Frustrating spins 1/2 on a 6-site fragment of the triangular lattice

All 6 sites have spin s = 1/2. H = Σ J Sᵢ·Sⱼ over 7 bonds:
J = 1 on 1–2, 2–3, 2–4, 3–5, 4–5, 5–6
J = x on 2–5
As x rises from 0, bound the first point x* at which the ground state's total spin changes.

Bounds are rounded outwards (lower ones down, upper ones up), and the intercepts and slopes of the states' lines are rounded up.

Write H = A + xB. For x ≤ 0, Lieb–Mattis applies to the sublattices {1,3,4,6} and {2,5}, of spins 4×1/2 = 2 and 2×1/2 = 1, so S = 1. Let E be the lowest energy with S = 1, and F that of the other 3 sectors. Certified diagonalization (<0.1 s) gives, at x = 0:
S | multiplets | energy ≥ | slope ⟨B⟩ ≤
0 | 5 | −2.119 | 0.198
1 | 9 | −2.452 | 0.196
2 | 5 | −0.867 | 0.251
3 | 1 | 1.499 | 0.251

Split B into solvable pieces:
  S₂·S₅ ≥ −(1/2)×(1/2 + 1) = −0.75
So B ≥ −0.75. By Weyl, F ≥ −2.119 − 0.75x while E's state at x = 0 gives E ≤ −2.451 + 0.196x, so x* ≥ 0.332/0.946 ≥ 0.350.

E and F are concave, so they lie above their chords and below their states' lines ⟨A⟩ + x⟨B⟩. The spin holds while one of E's lines is under F's chords, and has changed once one of F's lines is under E's chords.
x = 2: E ≥ −2.296 with line −1.949 − 0.173x, and F ≥ −2.001 (S = 0) with line −0.999 − 0.5x.
  [0, 2] is safe: at worst, where two of E's lines meet at 0.502/0.369, −2.184 < −2.039.

So S = 1 for every x up to 2, and x* is larger, if it exists. Classical spins start to cant near 1.00. Further diagonalization finds a ground state with S = 1 at x = 3, 5 and 10.